Sums of squares for a spin-½ chain with XXZ, ZXX, XZZ and ZZX terms

Each site n ∈ ℤ has a spin ½, with Pauli matrices Xₙ, Yₙ, Zₙ, and

H = Σₙ [−XₙXₙ₊₁Zₙ₊₂ − ZₙXₙ₊₁Xₙ₊₂ + 0.5 (XₙZₙ₊₁Zₙ₊₂ + ZₙZₙ₊₁Xₙ₊₂)].

Bound the ground-state energy per site, e, by writing H as a constant plus squares.

Bounds are rounded outwards (lower ones down, upper ones up), but values after ≈ are rounded to the nearest. Gaps come from the printed numbers.

Term by term, e ≥ −3. Anticommuting terms do better, with a term shared among its translates where that helps: (−(1/3)Z₁X₂X₃ − (1/3)Z₂X₃X₄ + 0.5X₂Z₃Z₄ − (1/3)Z₃X₄X₅)² = 7/12 and (−(1/3)X₁X₂Z₃ − (1/3)X₂X₃Z₄ + 0.5Z₂Z₃X₄ − (1/3)X₃X₄Z₅)² = 7/12, so e ≥ −√(7/12) − √(7/12) ≥ −1.528.

A square A†A has a nonnegative mean, and a Pauli string's lies in [−1, 1]. Write ≃ for equality once summed over translates.
A = 6 − 2X₁X₂Z₃ − 3X₂X₃Z₄ + 3Z₂Z₃X₄ − 3X₃X₄Z₅ + Z₃Z₄X₅ has A†A = 68 − 24X₁X₂Z₃ − 36X₂X₃Z₄ + 36Z₂Z₃X₄ − 36X₃X₄Z₅ + 12Z₃Z₄X₅ − 4X₁X₂Z₄X₅ ≃ 68 − 96X₁X₂Z₃ + 48Z₁Z₂X₃ − 4X₁X₂Z₄X₅.
B = 6 − 2Z₁X₂X₃ + 3X₂Z₃Z₄ − 3Z₂X₃X₄ + X₃Z₄Z₅ − 3Z₃X₄X₅ has B†B = 68 − 24Z₁X₂X₃ + 36X₂Z₃Z₄ − 36Z₂X₃X₄ + 12X₃Z₄Z₅ − 36Z₃X₄X₅ − 4Z₁X₂Z₄Z₅ ≃ 68 + 48X₁Z₂Z₃ − 96Z₁X₂X₃ − 4Z₁X₂Z₄Z₅.
The summand of H is then ≃ (1/96) A†A + (1/96) B†B − 17/12 + (1/24) X₁X₂Z₄X₅ + (1/24) Z₁X₂Z₄Z₅, so e ≥ −17/12 − 1/24 − 1/24 = −3/2 ≈ −1.5000.

Matrix-product states of bond dimension χ give e ≤ −1.149 (χ = 2), −1.230 (χ = 4), −1.236 (χ = 8) and −1.237 (χ = 16 to 32). From its unrounded means, the best has ⟨A†A⟩ = 9.8 and ⟨B†B⟩ = 9.7. With their weights these contribute 0.102 + 0.101 = 0.203 to its excess of about 0.263 over −3/2, and the leftover strings the rest. The best product state found has −1.072, which puts the correlation energy at about 0.165. Gaps to −1.237 below are fractions of that.

A semidefinite program finds the best squares built from all strings, of limited length, in a window of sites, with leftover terms of H bounded by their size:

most factors | most sites spanned | window | strings | e ≥ | gap | time
1 | 1 | 4 | 13 | −3 | 11× | 0.01 s
1 | 1 | 12 | 37 | −3 | 11× | 0.01 s
2 | 2 | 4 | 40 | −1.582 | 209% | 0.01 s
2 | 2 | 10 | 112 | −1.582 | 209% | 0.04 s
2 | 3 | 6 | 100 | −1.456 | 133% | 0.04 s
3 | 3 | 4 | 112 | −1.582 | 209% | 0.03 s
3 | 3 | 6 | 208 | −1.430 | 117% | 0.1 s
2 | 3 | 10 | 184 | −1.442 | 124% | 0.1 s
3 | 3 | 8 | 304 | −1.364 | 77% | 0.6 s
3 | 3 | 12 | 496 | −1.344 | 65% | 5 s
3 | 4 | 6 | 397 | −1.430 | 117% | 0.5 s
4 | 4 | 6 | 640 | −1.430 | 117% | 2 s

So −1.344 ≤ e ≤ −1.237. The lower bound comes from the row (3, 3, 12), by a separate certificate that is not printed.

uncertified mean | best row's optimum | trial state
XₙXₙ₊₁Zₙ₊₂ | 0.498 | 0.451
ZₙXₙ₊₁Xₙ₊₂ | 0.498 | 0.451
XₙZₙ₊₁Zₙ₊₂ | −0.347 | −0.335
ZₙZₙ₊₁Xₙ₊₂ | −0.347 | −0.335
XₙXₙ₊₁Zₙ₊₃Xₙ₊₄ | −0.400 | −0.290
ZₙXₙ₊₁Zₙ₊₃Zₙ₊₄ | −0.387 | −0.273